Raising a lower bound a few operators at a time: 12 electrons in 8 orbitals of Ni(NH₂)O⁻ with its Ni–O bond stretched to 2.90 Å

Ni(NH₂)O⁻, linear at the metal, with its Ni–O bond stretched from 1.62 to 2.90 Å. It lies in the yz plane. Bond lengths in Å: Ni–N 1.84. We keep 12 electrons in 8 localized ROHF/def2-SVP orbitals of the triplet, and freeze the other 34. Filled in the mean field: 1 = σ(Ni–N), 2 = dyz(Ni), 3 = d(Ni), 4 = dxy(Ni), 5 = σ(Ni–O). Half filled: 6 = σ′(Ni–O), 7 = dxz(Ni). Empty: 8 = σ*(Ni–O).

Let a_p and b_p remove an up and a down electron from orbital p, and E_pq = a_p†a_q + b_p†b_q. Then H = Σ h_pq E_pq + ½ Σ (pq|rs) (E_pq E_rs − δ_qr E_ps) is defined by these rounded integrals, with h_pq = h_qp and (pq|rs) = (qp|rs) = (rs|pq). Any others are set to zero. That can drop small repulsion integrals. With that and the rounding, this H is only a model of the active space. Energies are in millihartree.
h11 = −4693, h22 = −8363, h33 = −8283, h44 = −8328, h55 = −5421, h66 = −5161, h77 = −8388, h88 = −3217, h13 = 77, h15 = 526, h16 = −675, h18 = −291, h35 = 304, h36 = 103, h38 = 395, h56 = 2354, h58 = 386, h68 = −1417
(11|11) = 695, (11|22) = 396, (11|33) = 384, (11|44) = 378, (11|55) = 290, (11|66) = 270, (11|77) = 395, (11|88) = 247, (22|22) = 1003, (22|33) = 907, (22|44) = 925, (22|55) = 587, (22|66) = 564, (22|77) = 931, (22|88) = 327, (33|33) = 986, (33|44) = 935, (33|55) = 564, (33|66) = 538, (33|77) = 951, (33|88) = 323, (44|44) = 1001, (44|55) = 577, (44|66) = 546, (44|77) = 930, (44|88) = 323, (55|55) = 429, (55|66) = 419, (55|77) = 571, (55|88) = 304, (66|66) = 458, (66|77) = 550, (66|88) = 363, (77|77) = 1015, (77|88) = 326, (88|88) = 381
(12|12) = 5, (13|13) = 5, (15|15) = 10, (16|16) = 21, (17|17) = 5, (18|18) = 34, (23|23) = 43, (24|24) = 38, (25|25) = 12, (26|26) = 11, (27|27) = 39, (28|28) = 4, (34|34) = 29, (35|35) = 22, (36|36) = 20, (37|37) = 25, (38|38) = 11, (45|45) = 18, (46|46) = 16, (47|47) = 39, (48|48) = 6, (56|56) = 153, (57|57) = 20, (58|58) = 48, (67|67) = 19, (68|68) = 130, (78|78) = 5
(11|13) = −23, (11|16) = −36, (11|18) = −89, (11|36) = −5, (11|38) = −8, (11|56) = −98, (11|68) = 82, (22|13) = −5, (22|15) = −73, (22|16) = 90, (22|18) = 47, (22|35) = −34, (22|36) = −16, (22|38) = −51, (22|56) = −293, (22|58) = −56, (22|68) = 172, (33|15) = −67, (33|16) = 84, (33|18) = 45, (33|35) = −41, (33|36) = −13, (33|38) = −55, (33|56) = −271, (33|58) = −46, (33|68) = 163, (44|13) = 5, (44|15) = −69, (44|16) = 87, (44|18) = 47, (44|35) = −52, (44|38) = −46, (44|56) = −283, (44|58) = −48, (44|68) = 165, (55|15) = −38, (55|16) = 48, (55|18) = 29, (55|35) = −22, (55|36) = −4, (55|38) = −24, (55|56) = −139, (55|58) = −35, (55|68) = 69, (66|15) = −41, (66|16) = 47, (66|18) = 31, (66|35) = −18, (66|36) = −10, (66|38) = −27, (66|56) = −100, (66|58) = −72, (66|68) = 19, (77|13) = −4, (77|15) = −70, (77|16) = 87, (77|18) = 45, (77|35) = −29, (77|36) = −24, (77|38) = −58, (77|56) = −278, (77|58) = −52, (77|68) = 168, (88|15) = −15, (88|16) = 10, (88|18) = 8, (88|35) = −6, (88|36) = −5, (88|38) = −10, (88|56) = 12, (88|58) = −74, (88|68) = −76
(13|18) = 4, (13|35) = −5, (13|36) = 7, (13|38) = 4, (14|46) = 4, (15|16) = −12, (15|18) = −8, (15|35) = 4, (15|38) = 6, (15|56) = 28, (15|58) = 11, (15|68) = −13, (16|18) = 21, (16|35) = −4, (16|38) = −7, (16|56) = −34, (16|58) = −8, (16|68) = 20, (17|24) = 6, (17|57) = −6, (17|67) = 7, (17|78) = 4, (18|38) = −4, (18|56) = −12, (18|58) = −6, (23|25) = −5, (23|47) = −20, (24|37) = 8, (24|57) = −12, (24|67) = 12, (24|78) = 5, (25|26) = −8, (26|28) = 5, (27|34) = 12, (27|45) = 10, (27|46) = −11, (27|48) = −5, (34|45) = 6, (34|46) = −8, (34|48) = −5, (35|36) = −16, (35|56) = 15, (35|68) = −5, (36|38) = 10, (36|68) = −4, (37|57) = −7, (37|67) = 5, (38|56) = 18, (38|58) = 7, (38|68) = −10, (45|46) = −14, (46|48) = 8, (56|68) = −109, (57|67) = −16, (57|78) = −4, (58|68) = 42, (67|78) = 8

E₀ is the lowest energy of this finite-basis H for 12 electrons with total spin 1. ⟨H⟩ is linear in the moments γ_pq = ⟨E_pq⟩ and Γ(pq|rs) = ⟨E_pq E_rs⟩ − δ_qr γ_ps, the spin-free one- and two-electron reduced density matrices (RDMs). As H is real, we can take the state to be real, with γ_pq = γ_qp and Γ(pq|rs) = Γ(rs|pq) = Γ(qp|sr). Minimizing ⟨H⟩ over all values of the moments that meet a chosen set of necessary conditions is a semidefinite program, and gives a lower bound (the variational 2-RDM method, or bootstrap).

Our operators are the excitations E_pq, the triplet excitations M_pq = √6 b_p†a_q, the singlet pairs S_pq = b_q a_p + b_p a_q, the triplet pairs T_pq = √6 a_q a_p, the hole pairs S† and T†, and c_p = √2 a_p and c†. The square roots only clear fractions. Averaging a state over all directions of its spin leaves γ and Γ unchanged, so we always do so, for trial states too. Then γ and Γ determine the averages of our operators' products. Normal ordering gives
⟨E_pq†E_rs⟩ = δ_pr γ_qs + Γ(qp|rs)
⟨S_pq†S_rs⟩ = Γ(pr|qs) + Γ(ps|qr)
For holes, add 2δ_pq w_rs + 2δ_rs w_pq − δ_ps w_rq − δ_rq w_ps to each Γ(pq|rs), where w = δ − γ.

The N-representability conditions that we impose are:
- Sum rules, two for the number of electrons and one for the total spin: Σ γ_pp = 12, Σ_r Γ(pq|rr) = 11γ_pq and Σ Γ(pq|qp) = −52.
- Box bounds: 0 ≤ γ_pp ≤ 2, 0 ≤ Γ(pp|qq) ≤ 4, and any other γ is within ±1 and Γ within ±2.
- ⟨A†A⟩ ≥ 0 for each single operator A above.
- The square O†O has ⟨O†O⟩ ≥ 0 for every real combination O of the operators in a chosen basis, so that their moment matrix ⟨A†B⟩ is positive semidefinite. It has a block for each type of operator, and the constant 1 counts as type E. Complete blocks give the P (S, T), Q (S†, T†) and G (E, M) conditions.

This H is small enough to diagonalize, so we do that first. To make a trial state, we take the main kets of the exact lowest state, and optimize and round their amplitudes. This trial state, which we don't normalize, gives an upper bound. In its kets, pq creates the singlet pair a_p†b_q† + a_q†b_p†, pp creates a_p†b_p†, and a lone p creates a_p†.
ψ = 50|11 22 33 44 55 6 7⟩ − 18|11 22 33 44 66 5 7⟩ − 12|11 33 55 66 77 2 4⟩ − 10|11 22 33 44 88 6 7⟩ − 7|11 22 33 44 68 5 7⟩ + 7|11 22 33 44 88 5 7⟩ − 6|11 22 33 44 56 7 8⟩ + 3|11 22 33 44 55 7 8⟩ − 3|11 33 55 68 77 2 4⟩ − 2|11 22 44 55 66 3 7⟩ + 2|11 33 55 77 88 2 4⟩ − 2|11 33 56 77 88 2 4⟩ + 2|11 33 66 77 88 2 4⟩ + 2|22 33 44 55 66 1 7⟩ + 2|22 33 44 55 68 1 7⟩ + |11 22 35 44 88 6 7⟩ + |11 22 38 44 66 5 7⟩ − |15 22 33 44 88 6 7⟩ − |22 33 44 55 88 6 7⟩
Its energy is U ≈ −43858.892. The orbitals hold 2.00, 1.95, 2.00, 1.95, 1.75, 1.12, 1.05 and 0.18 electrons. By the gap we mean U minus the lower bound, and by a gain or loss a rise or fall of the lower bound. We also solve with complete blocks beforehand, and use that bound and E₀ to judge our progress and decide when to stop.

We start from 156 operators, and add 18 by a quick search that, after each solve, takes the candidate with the highest estimated gain per operator. That gives this basis:
Complete blocks: M, S, T, T†
Block E: E11, E15, E16, E22, E33, E35, E38, E44, E55, E56, E65, E66, E68, E77, E88
Block S†: S11†, S16†, S18†
The bound is then −44116.3.

At each step we look for single operators or small groups that would rule out the current minimizer, and shortlist them, mainly by cheap estimates that use ψ. We try each candidate by solving again, and keep the one that raises the bound most per operator. Those that we show or work through are picked afterwards: the winner, and a sample that favours large gains and violations. Choices are made before rounding, and ties or very near ties are broken arbitrarily. Gains, losses and computed bounds follow from the rounded gaps, so a very small gain or loss shows as zero. Moments, matrix entries, weights and other diagnostics are each rounded from unrounded values, so they can disagree in the last digits, or show as zero when small. Numbers are computed in floating point unless they are called proved. Proved bounds are rounded outwards, and the windows between them come from the printed numbers. By the minimizer we mean the optimal moments, taken near their analytic centre if they aren't unique.

The dual solution is a certificate: it writes ⟨H⟩ as the bound plus nonnegative terms, such as weighted squares. A term's slack is its value in ψ, so the slacks add up to the gap and show where the bound, or ψ, falls short. In a tight certificate, an operator's square can therefore have a large weight only if the operator nearly annihilates ψ. A certificate's split into squares isn't unique, so squares that we quote in different places can come from different splits. If a square averages to −v at the minimizer, forcing it up to zero should raise the bound by about kv²/2, where k is its stiffness. A new operator often gains more than that, since it allows other squares too. One extra solve gives the stiffness of every square: 1/k = gᵀ(∇²Φ)⁻¹g, where g is the gradient of that average with respect to the independent moments, and Φ = −μ Σ log det is the interior-point solver's barrier, summed over the blocks and scalar inequalities, at the central path's point with μ = gap/200.

Step 1. The gap is 257.4. We try 32 candidates, and show 7.
Slack in each block or other part of the certificate, leaving out any that rounds to zero: single operators 1, E 29, M 144, S 49, T 1, T† 33.
Terms with most slack, taking at most one from each block: the square of M66 − 0.83 M56 + 0.65 M88 + 0.52 M16 + … with weight 6.8 has 39; the square of S68 + 0.87 S33 + 0.86 S55 + 0.83 S77 + … with weight 4.6 has 37.
add | lowest eigenvector of the enlarged matrix | eigenvalue −v | eigenvector's square in ψ | k | kv²/2 | gain
E36, E53, E63 | 0.6 E36 + 0.4 E63 − 0.4 E35 − 0.4 E53 + … | −0.60 | 0.33 | 59 | 11 | 16.3
E53 | 0.6 E35 + 0.5 E53 + 0.4 E88 − 0.3 E77 + … | −0.17 | 0.10 | 150 | 2.2 | 5.2
E61 | 0.5 E56 − 0.4 E68 + 0.4 E65 − 0.2 E61 + … | −0.031 | 0.18 | 1300 | 0.6 | 5.4
E86 | 0.5 E68 − 0.4 E56 + 0.4 E86 − 0.3 E65 + … | −0.28 | 0.19 | 380 | 15 | 44.9
S15† | 0.7 S15† + 0.5 S11† + 0.4 S18† + … | −0.082 | 0.0006 | 270 | 0.9 | 2.1
S22†, S33†, S44† | 0.6 S22† + 0.6 S33† + 0.5 S44† + 0.1 S11† + … | −1.1 | <0.01 | 47 | 28 | 18.8
S22†, S33†, S77† | 0.6 S33† + 0.6 S77† + 0.6 S22† + 0.2 S11† + … | −1.2 | <0.01 | 38 | 27 | 21.6
We keep E86, which moves an electron from σ′(Ni–O) to σ*(Ni–O).

Step 2. The gap is 212.5. We try 32 candidates, and show 6.
Gains from some candidates: E18 → 8.2; S22†, S33† and S44† → 18.3; S22†, S33†, S44† and S77† → 33.7; S22†, S33† and S77† → 20.0; S38† → 1.4; S88† → 3.0.
A larger group can help where its members can't. So when progress is slow, we may also add many of a block's operators at once, and repeatedly drop those that the certificate needs least. Of the groups along the way that are small enough for one step (never over 14) and keep over 15% of the gain that the pruning starts with, we take the one that gains most per operator. Blocks that are hardly violated or lack fewer than four operators are left out. A dash means that the operators added gain too little to be worth pruning, or that pruning left no such group.
block | lowest eigenvalue if complete | missing operators | gain from all | group left by pruning | its gain | per operator
E | −1.1 | 49 | 102.4 | 1, E36, E53, E58, E61, E63 | 22.9 | 3.8
S† | −2.3 | 33 | 177.7 | S25†, S26†, S35†, S36†, S45†, S46†, S55†, S56†, S57†, S66†, S67†, S88† | 49.6 | 4.1
We keep S22†, S33†, S44† and S77†.

Step 3. The gap is 178.8. We try 28 candidates, and show 12.
Slack by part: single operators 1, E 28, M 107, S 21, T† 22.
Terms with most slack: the square of M77 + 0.93 M33 + 0.89 M44 + 0.81 M56 + … with weight 8.1 has 32; the square of E88 + 0.99 E56 + 0.87 E65 − 0.72 E68 + … with weight 88 has 23; the square of S88 + 0.97 S58 + 0.87 S68 + 0.6 S55 + … with weight 12 has 17.
(a) The minimizer has Γ(33|33) = 1.09 (2.00 in ψ) and Γ(35|35) = −0.31 (0.00 in ψ; coefficient 22 in ⟨H⟩, counting every term with this moment). For A = S33†, B = S55†, C = S66† and D = S56†,
⟨A†A⟩ = 4 − 4γ33 + 2Γ(33|33) = 0.00
⟨A†B⟩ = 2Γ(35|35) = −0.62, ⟨B†B⟩ = 4 − 4γ55 + 2Γ(55|55) = 0.21
⟨A†C⟩ = 2Γ(36|36) = −0.58, ⟨B†C⟩ = 2Γ(56|56) = −0.60, ⟨C†C⟩ = 4 − 4γ66 + 2Γ(66|66) = 0.54
⟨A†D⟩ = 2Γ(35|36) = 0.40, ⟨B†D⟩ = −2γ56 + 2Γ(55|56) = 0.11, ⟨C†D⟩ = −2γ56 + 2Γ(56|66) = 0.19, ⟨D†D⟩ = 2 − γ55 − γ66 + Γ(55|66) + Γ(56|65) = 0.08
So O = A + 0.8B + 0.7C − 0.5D has ⟨O†O⟩ = −2.7, against 0.07 in ψ.
Adding S55†, S56† and S66† would give the enlarged matrix the lowest eigenvalue −1.6, whose eigenvector's square has stiffness 39, which suggests a gain of 50. They gain 43.9, and separately they gain 7.3, 9.1 and 6.8.
(b) The minimizer has Γ(33|33) = 1.09 (2.00 in ψ) and Γ(35|36) = 0.20 (0.00 in ψ; coefficient −32 in ⟨H⟩). For A = S33† and B = S56†,
⟨A†A⟩ = 4 − 4γ33 + 2Γ(33|33) = 0.00
⟨A†B⟩ = 2Γ(35|36) = 0.40, ⟨B†B⟩ = 2 − γ55 − γ66 + Γ(55|66) + Γ(56|65) = 0.08
So O = A − 0.9B has ⟨O†O⟩ = −0.66, against 0.12 in ψ.
Adding S56† would give eigenvalue −0.56 and stiffness 47, so we expect 7.4. It gains 9.1.
Gains from other candidates: E18 → 9.2; E36 → 7.0; E53 and E63 → 9.7; E85 → 1.5; S35† → 4.1; S38† → 3.2; S55† → 7.3; S58† → 1.0; S66† → 6.8; S88† → 3.1.
We keep S55†, S56† and S66†.

Step 4. The gap is 134.9. We try 27 candidates, and show 8.
(a) The minimizer has Γ(34|64) = 0.24 (0.00 in ψ; coefficient −16 in ⟨H⟩), Γ(44|44) = 1.43 (1.90 in ψ), γ33 = 1.55, γ44 = 1.71, γ66 = 1.40, Γ(33|66) = 2.28 and Γ(36|63) = −1.33. For O = S36† − S44†,
⟨O†O⟩ = [2 − γ33 − γ66 + Γ(33|66) + Γ(36|63)] + [4 − 4γ44 + 2Γ(44|44)] − 4Γ(34|64) = 0.00 + 0.02 − 0.96 = −0.94, against less than 0.01 in ψ.
Adding S36† would give eigenvalue −0.64 and stiffness 32, so we expect 6.6. It gains 4.5.
(b) The minimizer has Γ(11|11) = 1.884 (1.99 in ψ), γ11 = 1.942, γ88 = 0.41, Γ(18|18) = −0.17 and Γ(88|88) = 0.30. For O = S11† + 0.1 S88†,
⟨O†O⟩ = [4 − 4γ11 + 2Γ(11|11)] + 0.01[4 − 4γ88 + 2Γ(88|88)] + 0.4Γ(18|18) = 0.000 + 0.030 − 0.068 = −0.038, against 0.024 in ψ.
Adding S88† would give eigenvalue −0.25 and stiffness 190, so we expect 5.9. It gains 7.6.
(c) The minimizer has Γ(18|81) = −0.37 (−0.18 in ψ; coefficient 34 in ⟨H⟩) and Γ(18|65) = 0.13 (−0.01 in ψ; coefficient −24 in ⟨H⟩). For A = E18, B = E44, C = E55 and D = E56,
⟨A†A⟩ = γ88 + Γ(18|81) = 0.036
⟨A†B⟩ = Γ(18|44) = −0.17, ⟨B†B⟩ = γ44 + Γ(44|44) = 3.14
⟨A†C⟩ = Γ(18|55) = 0.05, ⟨B†C⟩ = Γ(44|55) = 2.59, ⟨C†C⟩ = γ55 + Γ(55|55) = 2.77
⟨A†D⟩ = Γ(18|65) = 0.13, ⟨B†D⟩ = Γ(44|56) = −0.17, ⟨C†D⟩ = γ56 + Γ(55|56) = −0.22, ⟨D†D⟩ = γ66 + Γ(56|65) = 0.39
So O = A + 0.3B − 0.3C − 0.3D has ⟨O†O⟩ = −0.082, against 0.065 in ψ.
Adding E18 would give eigenvalue −0.20 and stiffness 280, so we expect 5.6. It gains 8.5.
Gains from other candidates: E53 → 2.8; S13† → 1.6; S35† → 6.3; S58† → 2.3; S68† → 8.4.
We keep E18, which moves an electron from σ*(Ni–O) to σ(Ni–N). Since E18 puts an electron into the nearly full σ(Ni–N), it nearly annihilates ψ, and its square averages to only 0.0023 there. The new certificate has E18 in the square of E18 − 0.93 E88 − 0.68 E56 + 0.52 E22 + …, with weight 20, and its cross terms with E18 supply 21 of the coefficient 94 of Γ(18|22) in ⟨H⟩.

Step 5. The gap is 126.4. We try 25 candidates, and show 7.
Slack by part: E 19, M 81, S 11, S† 2, T† 13.
Terms with most slack: the square of M56 + 0.95 M77 + 0.86 M22 + 0.83 M44 + … with weight 6.2 has 33; the square of E88 + 0.89 E56 + 0.75 E65 − 0.7 E68 + … with weight 102 has 15; the square of S88 + 0.95 S58 + 0.62 S68 + 0.44 S55 + … with weight 15 has 10.
(a) The minimizer has Γ(34|64) = 0.24 (0.00 in ψ; coefficient −16 in ⟨H⟩) and Γ(44|44) = 1.43 (1.90 in ψ). For A = S36† and B = S44†,
⟨A†A⟩ = 2 − γ33 − γ66 + Γ(33|66) + Γ(36|63) = 0
⟨A†B⟩ = 2Γ(34|64) = 0.48, ⟨B†B⟩ = 4 − 4γ44 + 2Γ(44|44) = 0.00
So O = A − B has ⟨O†O⟩ = −1.0, against less than 0.01 in ψ.
Adding S36† would give eigenvalue −0.66 and stiffness 28, so we expect 6.1. It gains 4.3.
(b) The minimizer has Γ(33|33) = 1.12 (2.00 in ψ). For A = S33†, B = S68† and C = S56†,
⟨A†A⟩ = 4 − 4γ33 + 2Γ(33|33) = 0.00
⟨A†B⟩ = 2Γ(36|38) = −0.22, ⟨B†B⟩ = 2 − γ66 − γ88 + Γ(66|88) + Γ(68|86) = 0.33
⟨A†C⟩ = 2Γ(35|36) = 0.00, ⟨B†C⟩ = −γ58 + Γ(56|68) + Γ(58|66) = 0.25, ⟨C†C⟩ = 2 − γ55 − γ66 + Γ(55|66) + Γ(56|65) = 0.11
So O = A + 0.8B − 0.7C has ⟨O†O⟩ = −0.37, against 0.25 in ψ.
Adding S68† would give eigenvalue −0.30 and stiffness 130, so we expect 5.9. It gains 7.7.
Gains from other candidates: E36 → 5.6; E46 and E48 → 0.6; E63 → 2.1; S35† → 6.6; S38† → 2.4.
We keep S68†, which puts a singlet pair into σ′(Ni–O) and σ*(Ni–O). To see why S56† and S68† go together, note that S56†|11 22 33 44 56 7 8⟩ = −2 S68†|11 22 33 44 55 6 7⟩ and S56†|11 22 33 44 68 5 7⟩ = −S68†|11 22 33 44 55 6 7⟩. In ψ, |11 22 33 44 56 7 8⟩, |11 22 33 44 68 5 7⟩ and |11 22 33 44 55 6 7⟩ have amplitudes −6, −7 and 50, so they cancel in S56† − 0.38 S68†. Its square averages to 0.022 in ψ, against 0.15 for S56† alone. The new certificate has S68† in the square of S56† − 0.96 S11† − 0.59 S55† − 0.51 S68† − 0.5 S66† + …, with weight 22, and its cross terms with S68† supply 22 of the coefficient 38 of Γ(66|68) in ⟨H⟩.

Step 6. The gap is 118.7. We try 23 candidates, and show 7.
(a) The minimizer has Γ(35|63) = 0.29 (−0.22 in ψ; coefficient −32 in ⟨H⟩) and Γ(36|63) = −1.39 (−1.12 in ψ; coefficient 20 in ⟨H⟩). For A = E36, B = E77, C = E35 and D = E55,
⟨A†A⟩ = γ66 + Γ(36|63) = 0.10
⟨A†B⟩ = Γ(36|77) = 0.18, ⟨B†B⟩ = γ77 + Γ(77|77) = 2.71
⟨A†C⟩ = γ56 + Γ(35|63) = 0.21, ⟨B†C⟩ = Γ(35|77) = −0.14, ⟨C†C⟩ = γ55 + Γ(35|53) = 0.38
⟨A†D⟩ = Γ(36|55) = −0.22, ⟨B†D⟩ = Γ(55|77) = 2.50, ⟨C†D⟩ = Γ(35|55) = −0.05, ⟨D†D⟩ = γ55 + Γ(55|55) = 2.91
So O = A − 0.5B − 0.4C + 0.4D has ⟨O†O⟩ = −0.26, against 0.10 in ψ.
Adding E36 would give eigenvalue −0.33 and stiffness 97, so we expect 5.3. It gains 6.0.
(b) The minimizer has γ77 = 1.57 (1.05 in ψ), Γ(37|57) = 0.29 (0.00 in ψ; coefficient −14 in ⟨H⟩), Γ(33|55) = 2.43 (3.50 in ψ), γ33 = 1.56, γ55 = 1.60, Γ(35|53) = −1.21 and Γ(77|77) = 1.14. For O = S35† − S77†,
⟨O†O⟩ = [2 − γ33 − γ55 + Γ(33|55) + Γ(35|53)] + [4 − 4γ77 + 2Γ(77|77)] − 4Γ(37|57) = 0.06 + 0.00 − 1.16 = −1.10, against less than 0.01 in ψ.
Adding S35† would give eigenvalue −0.87 and stiffness 31, so we expect 12. It gains 7.2.
Gains from other candidates: E31 → 1.0; S15† → 3.0; S36† → 4.0; S38† → 2.6; S88† → 4.3.
We keep S35†, which puts a singlet pair into d(Ni) and σ(Ni–O). Since S35† puts an electron into the nearly full d(Ni), it nearly annihilates ψ, and its square averages to only 0.0015 there. The new certificate has S35† in the square of S35† + 0.93 S11† − 0.79 S16† − 0.6 S77† + …, with weight 5.9, and its cross terms with S35† supply all of the coefficient −14 of Γ(37|57) in ⟨H⟩.

Step 7. The gap is 111.5. We try 22 candidates, and show 6.
(a) The minimizer has Γ(57|76) = 0.344 (0.03 in ψ; coefficient −32 in ⟨H⟩), Γ(57|75) = −1.380 (−1.01 in ψ; coefficient 20 in ⟨H⟩), Γ(67|76) = −1.217 (−0.97 in ψ; coefficient 19 in ⟨H⟩), γ55 = 1.597, γ56 = −0.082 and γ66 = 1.481. For O = E75 − 0.9 E76,
⟨O†O⟩ = [γ55 + Γ(57|75)] + 0.81[γ66 + Γ(67|76)] − 1.8[γ56 + Γ(57|76)] = 0.217 + 0.214 − 0.472 = −0.041, against 0.41 in ψ.
Adding E75 and E76 would give eigenvalue −0.022 and stiffness 130, so we expect less than 0.1. They gain 0.0.
(b) The minimizer has Γ(35|63) = 0.28 (−0.22 in ψ; coefficient −32 in ⟨H⟩) and Γ(36|63) = −1.39 (−1.12 in ψ; coefficient 20 in ⟨H⟩). For A = E36, B = E38, C = E35 and D = E56,
⟨A†A⟩ = γ66 + Γ(36|63) = 0.10
⟨A†B⟩ = γ68 + Γ(36|83) = −0.19, ⟨B†B⟩ = γ88 + Γ(38|83) = 0.18
⟨A†C⟩ = γ56 + Γ(35|63) = 0.20, ⟨B†C⟩ = γ58 + Γ(35|83) = 0.04, ⟨C†C⟩ = γ55 + Γ(35|53) = 0.42
⟨A†D⟩ = Γ(36|65) = 0.17, ⟨B†D⟩ = Γ(38|65) = 0.04, ⟨C†D⟩ = Γ(35|65) = −0.11, ⟨D†D⟩ = γ66 + Γ(56|65) = 0.37
So O = A + 0.6B − 0.4C − 0.4D has ⟨O†O⟩ = −0.31, against 0.029 in ψ.
Adding E36 would give eigenvalue −0.33 and stiffness 93, so we expect 5.1. It gains 5.8.
(c) The minimizer has Γ(44|44) = 1.39 (1.90 in ψ) and Γ(34|64) = 0.24 (0.00 in ψ; coefficient −16 in ⟨H⟩). For A = S36† and B = S44†,
⟨A†A⟩ = 2 − γ33 − γ66 + Γ(33|66) + Γ(36|63) = 0
⟨A†B⟩ = 2Γ(34|64) = 0.48, ⟨B†B⟩ = 4 − 4γ44 + 2Γ(44|44) = 0.00
So O = A − B has ⟨O†O⟩ = −1.0, against less than 0.01 in ψ.
Adding S36† would give eigenvalue −0.76 and stiffness 27, so we expect 7.8. It gains 6.9.
Gains from other candidates: E37, E57 and E67 → 0.1; E63 → 1.0; S38† → 2.1.
We keep S36†, which puts a singlet pair into d(Ni) and σ′(Ni–O).

Step 8. The gap is 104.6. We try 23 candidates, and show 8.
(a) The minimizer has Γ(56|85) = −0.26 (−0.07 in ψ; coefficient 0 in ⟨H⟩), Γ(58|85) = −0.26 (−0.10 in ψ; coefficient 48 in ⟨H⟩), Γ(56|86) = 0.15 (−0.02 in ψ; coefficient −218 in ⟨H⟩), γ66 = 1.48, γ68 = 0.05, γ88 = 0.31, Γ(56|65) = −1.11, Γ(58|86) = 0.10 and Γ(68|86) = −0.02. For O = E58 + 0.6 E56 − 0.5 E68,
⟨O†O⟩ = [γ88 + Γ(58|85)] + 0.36[γ66 + Γ(56|65)] + 0.25[γ88 + Γ(68|86)] + 1.2[γ68 + Γ(56|85)] − Γ(58|86) − 0.6Γ(56|86) = 0.050 + 0.133 + 0.073 − 0.252 − 0.100 − 0.090 = −0.186, against 0.16 in ψ.
Adding E58 would give eigenvalue −0.28 and stiffness 110, so we expect 4.3. It gains 6.3.
(b) The minimizer has Γ(44|77) = 2.52 (2.00 in ψ) and γ33 = 1.67 (2.00 in ψ). For A = E18, B = E63, C = E44 and D = E77,
⟨A†A⟩ = γ88 + Γ(18|81) = 0.018
⟨A†B⟩ = Γ(18|36) = −0.056, ⟨B†B⟩ = γ33 + Γ(36|63) = 0.24
⟨A†C⟩ = Γ(18|44) = −0.022, ⟨B†C⟩ = Γ(36|44) = −0.15, ⟨C†C⟩ = γ44 + Γ(44|44) = 3.07
⟨A†D⟩ = Γ(18|77) = 0.055, ⟨B†D⟩ = Γ(36|77) = 0.17, ⟨C†D⟩ = Γ(44|77) = 2.52, ⟨D†D⟩ = γ77 + Γ(77|77) = 2.62
So O = A + 0.6B + 0.4C − 0.4D has ⟨O†O⟩ = −0.074, against 0.47 in ψ.
Adding E63 would give eigenvalue −0.11 and stiffness 150, so we expect 0.9. It gains 1.4.
Gains from other candidates: E36 → 5.3; E53 → 2.3; E83 → 0.8; S34†, S45† and S46† → 10.8; S38† → 2.3; S88† → 4.7.
We keep E58, which moves an electron from σ*(Ni–O) to σ(Ni–O). The new certificate has E58 in the square of E15 − 0.88 E68 + 0.87 E56 + 0.82 E58 + …, with weight 21.

Step 9. The gap is 98.3. We try 22 candidates, and show 10.
(a) The minimizer has γ77 = 1.504 (1.05 in ψ), γ11 = 1.96, γ55 = 1.63, Γ(11|55) = 3.18, Γ(15|51) = −1.59, Γ(17|57) = 0.093 and Γ(77|77) = 1.01. For O = S15† − S77†,
⟨O†O⟩ = [2 − γ11 − γ55 + Γ(11|55) + Γ(15|51)] + [4 − 4γ77 + 2Γ(77|77)] − 4Γ(17|57) = 0.00 + 0.00 − 0.37 = −0.37, against 0.001 in ψ.
Adding S15† would give eigenvalue −0.22 and stiffness 66, so we expect 1.6. It gains 2.6.
(b) The minimizer has γ66 = 1.496 (1.12 in ψ), Γ(56|56) = −0.152 (0.00 in ψ; coefficient 153 in ⟨H⟩), Γ(55|55) = 1.388 (1.57 in ψ), γ55 = 1.625, γ88 = 0.27, Γ(58|58) = −0.27, Γ(66|66) = 1.20, Γ(68|68) = −0.29 and Γ(88|88) = 0.25. For O = S55† + 0.8 S66† + 0.3 S88†,
⟨O†O⟩ = [4 − 4γ55 + 2Γ(55|55)] + 0.64[4 − 4γ66 + 2Γ(66|66)] + 0.09[4 − 4γ88 + 2Γ(88|88)] + 3.2Γ(56|56) + 1.2Γ(58|58) + 0.96Γ(68|68) = 0.28 + 0.27 + 0.31 − 0.49 − 0.32 − 0.28 = −0.23, against 0.037 in ψ.
Adding S88† would give eigenvalue −0.21 and stiffness 160, so we expect 3.5. It gains 5.7.
Gains from other candidates: E31 → 0.7; E36 → 4.9; E61 → 1.9; E81 → 0.5; S13† → 0.7; S34†, S45† and S46† → 10.4; S45† and S46† → 4.5; S58† → 0.9.
We keep S88†, which puts a singlet pair into σ*(Ni–O). The new certificate has S88† in the square of S11† + 0.83 S56† + 0.77 S66† + 0.41 S88† + …, with weight 15, and its cross terms with S88† supply 25 of the coefficient 34 of Γ(18|18) in ⟨H⟩.

Step 10. The gap is 92.6. We try 21 candidates, and show 10.
Terms with most slack: the square of M77 + 0.96 M22 + 0.96 M56 + 0.92 M44 + … with weight 5.6 has 32; the square of E88 + 0.84 E56 + 0.72 E11 − 0.69 E68 + … with weight 98 has 11.
(a) The minimizer has Γ(45|64) = 0.27 (−0.22 in ψ; coefficient −28 in ⟨H⟩) and Γ(33|44) = 2.78 (3.89 in ψ). For A = S45†, B = S46† and C = S34†,
⟨A†A⟩ = 2 − γ44 − γ55 + Γ(44|55) + Γ(45|54) = 0
⟨A†B⟩ = −γ56 + Γ(44|56) + Γ(45|64) = 0.28, ⟨B†B⟩ = 2 − γ44 − γ66 + Γ(44|66) + Γ(46|64) = 0
⟨A†C⟩ = −γ35 + Γ(34|45) + Γ(35|44) = 0.26, ⟨B†C⟩ = −γ36 + Γ(34|46) + Γ(36|44) = −0.23, ⟨C†C⟩ = 2 − γ33 − γ44 + Γ(33|44) + Γ(34|43) = 0
So O = A − B − 0.9C has ⟨O†O⟩ = −1.4, against less than 0.01 in ψ.
Adding S34†, S45† and S46† would give eigenvalue −0.51 and stiffness 130, so we expect 17. They gain 11.0, though none of them helps alone.
(b) The minimizer has Γ(36|63) = −1.47 (−1.12 in ψ; coefficient 20 in ⟨H⟩) and Γ(36|83) = −0.23 (−0.04 in ψ; coefficient 20 in ⟨H⟩). For A = E36, B = E38, C = E44 and D = E77,
⟨A†A⟩ = γ66 + Γ(36|63) = 0.00
⟨A†B⟩ = γ68 + Γ(36|83) = −0.16, ⟨B†B⟩ = γ88 + Γ(38|83) = 0.14
⟨A†C⟩ = Γ(36|44) = −0.19, ⟨B†C⟩ = Γ(38|44) = −0.08, ⟨C†C⟩ = γ44 + Γ(44|44) = 3.01
⟨A†D⟩ = Γ(36|77) = 0.14, ⟨B†D⟩ = Γ(38|77) = 0.09, ⟨C†D⟩ = Γ(44|77) = 2.42, ⟨D†D⟩ = γ77 + Γ(77|77) = 2.53
So O = A + 0.6B + 0.4C − 0.4D has ⟨O†O⟩ = −0.38, against 0.18 in ψ.
Adding E36 would give eigenvalue −0.29 and stiffness 90, so we expect 3.8. It gains 5.3.
Gains from other candidates: E13 → 1.1; E24, E57 and E67 → 1.7; E85 → 0.7; S13† → 0.6; S15† → 2.3; S27†, S45† and S46† → 9.1; S57† and S67† → 5.4; S58† → 1.5.
We keep E36, which moves an electron from σ′(Ni–O) to d(Ni).

Step 11. The gap is 87.3. We try 20 candidates, and show 7.
Slack by part: single operators 1, E 16, M 56, S 3, S† 4, T 1, T† 6.
Gains from some candidates: E24, E57 and E67 → 3.2; S15† → 2.3; S23†, S25† and S47† → 6.7; S23† and S47† → 6.4; S27†, S45† and S46† → 7.1; S34†, S45† and S46† → 6.8; S58† → 1.6.
We again try pruning whole blocks.
block | lowest eigenvalue if complete | missing operators | gain from all | group left by pruning | its gain | per operator
E | −0.56 | 46 | 29.7 | 1, E24, E27, E54, E57, E61, E64, E67, E75, E76, E78, E85 | 12.3 | 1.0
S† | −0.56 | 22 | 62.7 | S25†, S26†, S45†, S46†, S57†, S67† | 26.5 | 4.4
We keep S25†, S26†, S45†, S46†, S57† and S67†.

Step 12. The gap is 60.8. We try 29 candidates.
Terms with most slack: the square of E88 + 0.8 E11 + 0.79 E56 − 0.63 E68 + … with weight 96 has 9; the square of M47 + 0.57 M62 − 0.56 M74 − 0.53 M52 + … with weight 4.0 has 8.
As a check, we then solve for each operator not yet in block S†, with these gains: S12† → 0.1; S13† → 1.0; S14† → 0.7; S15† → 1.4; S17† → 0.0; S23† → 0.5; S24† → 1.5; S27† → 3.5; S28† → 2.1; S34† → 3.9; S37† → 0.3; S38† → 1.1; S47† → 0.2; S48† → 0.0; S58† → 0.3; S78† → 1.1.
The best of these is also the best of our candidates. We keep S34†, which puts a singlet pair into d(Ni) and dxy(Ni).

Step 13. The gap is 56.9. We try 29 candidates, and show 9.
add | eigenvector | −v | in ψ | k | kv²/2 | gain
E13 | 0.8 E13 + 0.4 E18 + 0.2 E15 − 0.2 E35 + … | −0.025 | 0.026 | 460 | 0.1 | 0.5
E46, E48, E72 | 0.7 E48 + 0.6 E46 − 0.3 E72 | −0.31 | 0.032 | 56 | 2.7 | 2.2
E53 | 0.4 E15 − 0.4 E18 + 0.3 E53 − 0.3 E22 + … | −0.031 | 0.042 | 530 | 0.3 | 1.1
S23†, S47† | 0.7 S23† + 0.6 S47† − 0.4 S25† − 0.07 S26† | −0.57 | 0.001 | 52 | 8.4 | 6.0
S24† | 0.7 S24† − 0.7 S67† + 0.1 S57† | −0.30 | 0.029 | 36 | 1.6 | 1.6
S27† | 0.7 S27† − 0.5 S45† + 0.4 S46† − 0.3 S34† | −0.36 | <0.001 | 70 | 4.5 | 3.2
S37† | 0.7 S37† − 0.6 S67† − 0.4 S57† | −0.043 | 0.041 | 27 | <0.1 | 0.1
S38† | 0.5 S44† − 0.4 S38† + 0.4 S77† + 0.3 S66† + … | −0.10 | 0.012 | 78 | 0.4 | 1.1
S47† | 0.8 S47† − 0.6 S25† + 0.2 S26† | −0.086 | 0.0005 | 60 | 0.2 | 0.3
We keep S27†, which puts a singlet pair into dyz(Ni) and dxz(Ni).

In tables, O combines the new operators, and perhaps some already in the basis, so that its square has a negative average at the minimizer.

Steps 14 to 16, showing only what we keep:
step | gap | add | O | ⟨O†O⟩ | in ψ | gain
14 | 53.7 | S24† | S24† − S67† | −0.89 | 0.067 | 5.1
15 | 48.6 | S23†, S47† | S23† + S47† | −1.1 | 0 | 8.7
16 | 39.9 | S37† | S24† − S37† | −0.87 | 0.001 | 4.6

With 27 operators added, the bound is −43894.2 and the gap is 35.3. We stop here to keep the program small.

To judge what completing one block would gain, we can add up kv²/2 over the negative eigenvectors that it would have at the last minimizer:
block | lowest eigenvalue | Σ kv²/2 | gain
E | −0.29 | 5.5 | 12.3
S† | −0.21 | 4.6 | 10.7
Completing every block, which gives all of P, Q and G, would leave a gap of 17.72. Adding the T1 and T2 conditions as well, ⟨O†O + OO†⟩ ≥ 0 for every cubic O, would leave 5.30.

To see which of the first 15 choices still matter, we take each out of the final basis in turn:
operators | gain when added | loss if removed now
E86 | 44.9 | 32.4
S22†, S33†, S44†, S77† | 33.7 | 105.9
S55†, S56†, S66† | 43.9 | 55.6
E18 | 8.5 | 5.8
S68† | 7.7 | 9.4
S35† | 7.2 | 20.9
S36† | 6.9 | 18.6
E58 | 6.3 | 4.9
S88† | 5.7 | 5.7
E36 | 5.3 | 4.5
S25†, S26†, S45†, S46†, S57†, S67† | 26.5 | 41.9
S34† | 3.9 | 9.2
S27† | 3.2 | 10.3
S24† | 5.1 | 8.3
S23†, S47† | 8.7 | 12.6

The sum-of-squares certificate for the conditions that we chose, rounded to rational numbers and verified in exact arithmetic, proves E₀ ≥ −43894.3. These are some of its main squares:
weight | operator | slack
93 | E88 + 0.84 E56 + 0.77 E11 − 0.71 E68 + … | 7.9
80 | S68 + 0.74 S58 − 0.54 S88 − 0.27 S56 + … | 0.7
45 | S56† − 0.37 S68† + 0.25 S35† − 0.2 S33† + … | 0.3
18 | S88 + 0.44 S58 + 0.36 S56 + 0.32 S66 + … | 3.1
15 | T24† − 0.32 T57† + 0.26 T67† − 0.07 T78† | 0.6
12 | T68 + 0.56 T58 − 0.11 T56 − 0.06 T38 + … | 1.0
Note that S68|11 22 33 44 68 5 7⟩ = −2 S56|11 22 33 44 55 6 7⟩ and S68|11 22 33 44 56 7 8⟩ = −S56|11 22 33 44 55 6 7⟩. In ψ, |11 22 33 44 68 5 7⟩, |11 22 33 44 56 7 8⟩ and |11 22 33 44 55 6 7⟩ have amplitudes −7, −6 and 50, so they cancel in S68 − 0.4 S56. Its square averages to 0.051 in ψ, against 0.17 for S68 alone.

With the trial state, we have proved −43894.3 ≤ E₀ ≤ −43858.8, a window of 35.5. Our earlier diagonalization gave E₀ ≈ −43861.2, so the lower bound is off by 33.1 and the upper by 2.4.